Stark shift of 2-chloropropane at 30 kV/cm

Treat 2-chloropropane (SMILES CC(C)Cl) as a rigid rotor with principal axes a, b and c, ignoring nuclear spin. Its calculated dipole (B3LYP/def2-SVPD) is 2.29 D along the a axis and 0.44 D along the c axis. With no angular momentum about the field, a state is a function of the field's direction n = (x, y, z) in the frame (a, b, c). In GHz, with its rounded rotational constants, a coupling of 0.5034 per D·kV/cm and L = −i n×∇ on the unit sphere,

H = 7.99 L_x² + 4.48 L_y² + 3.15 L_z² − 34.6x − 6.6z.

Bound its lowest eigenvalue E, and how well 30 kV/cm orients the dipole. All claims are about this model, not about experiment.

Bounds, including derived ones and any figure marked "at least", are rounded outwards (lower ones down, upper ones up), and the field term's minimum is rounded down. Gaps and percentages come from the printed bounds.

The field term alone gives E ≥ −35.2239. To use the kinetic energy, take Barta's bound E ≥ min Hψ/ψ with ψ = exp(k·n). The linear part of this local energy is (7.63k_x − 34.6)x + (12.47k_z − 6.6)z, when k_y = 0, and the rest is −7.99(n×k)_x² − 4.48(n×k)_y² − 3.15(n×k)_z². Cancelling the linear part, with k ≈ (4.53, 0, 0.529), proves E ≥ −93.4, worse than before. The better choice k = (1.73, 0, 0.266) has

Hψ/ψ ≈ −21.4x − 3.283z − 0.317x² + 4.123xz − 9.993y² − 13.408z².

Add 13.74(x² + y² + z² − 1), which is zero, and complete the squares:

13.42(x + 0.1536z − 0.7971)² + 3.747y² + 0.01517(z + 0.1255)² − 22.27.

Done in exact fractions, this gives E ≥ −22.27.

From above, k = (2.1, 0, 0.3) has |⟨n⟩| = coth 2|k| − 1/(2|k|) = 0.7647108, with |k| = 2.121320, and energy (0.7647108/2.121320)(3.815·2.1² + 6.235·0.3² − 34.6·2.1 − 6.6·0.3). Hence E ≤ −20.639.

For a convergent ladder, keep the spherical harmonics up to J, and within the rest replace the field term by its minimum, about −35.2239. That lowers H and leaves only shell J + 1 coupled; higher shells lie above 3.15(J + 2)(J + 3) − 35.2239. At J = 0 the coupled levels solve E = −34.6²/[3(−27.59 − E)] − 6.6²/[3(−22.75 − E)], the rest of shell 1 lies at −24.08, and the bound is the least of all these.

J | lower | Ritz (upper) | gap/|E| | time
0 | −39 | 0 | 188% | 8 ms
1 | −28 | −16 | 58% | 6 ms
2 | −21.3 | −20.2 | 5.3% | 5 ms
3 | −20.727 | −20.686 | 0.20% | 8 ms
4 | −20.71215 | −20.71125 | 0.0043% | 8 ms
5 | −20.711914 | −20.711902 | 5.8×10⁻⁵% | 8 ms
6 | −20.711912 | −20.711911 | 4.8×10⁻⁶% | 10 ms

So the exponentials miss E by 7.5% from below and 0.35% from above, and the ladder passes them at J = 2 and J = 3. Second-order perturbation theory, −(34.6²/7.63 + 6.6²/12.47)/3 = −53.5, is too low by at least 32. Harmonic libration about the field, with quanta 15.29 and 17.77, gives half their sum less 35.2239, or −18.69, too high by at least 2.0. Taken alone, the dipole along a gives [−20.344, −20.343] and the dipole along c gives [−1.0958, −1.0957]; their sum is too low by at least 0.72.

E is concave in the field, and its slope against the relative field is −√(34.6² + 6.6²)⟨cos⟩, for the angle between dipole and field. At 29.7 and 30.3 kV/cm it is at least −20.44298 and −20.98127, against at most −20.71191 midway. So (−20.44298 + 20.71191)/0.01 ≤ √(34.6² + 6.6²)⟨cos⟩ ≤ (−20.71191 + 20.98127)/0.01, and for 2-chloropropane ⟨cos⟩ lies in [0.7634, 0.7648]. The last Ritz state has ⟨n⟩ = (0.757, 0, 0.111), uncertified, for a dipole along (0.982, 0, 0.187). The next eigenvalue of this H, 7.63 above E without a field, lies in [−1.207742, −1.207740] by the last row's matrices, which is 19.5041 to 19.5042 above it.

Gaps and ratios use the printed bounds unless stated. Intermediate decimals and uncertified values are each rounded from full precision. The comparisons with E use the table's best bounds, which are tighter than the worked exponentials'.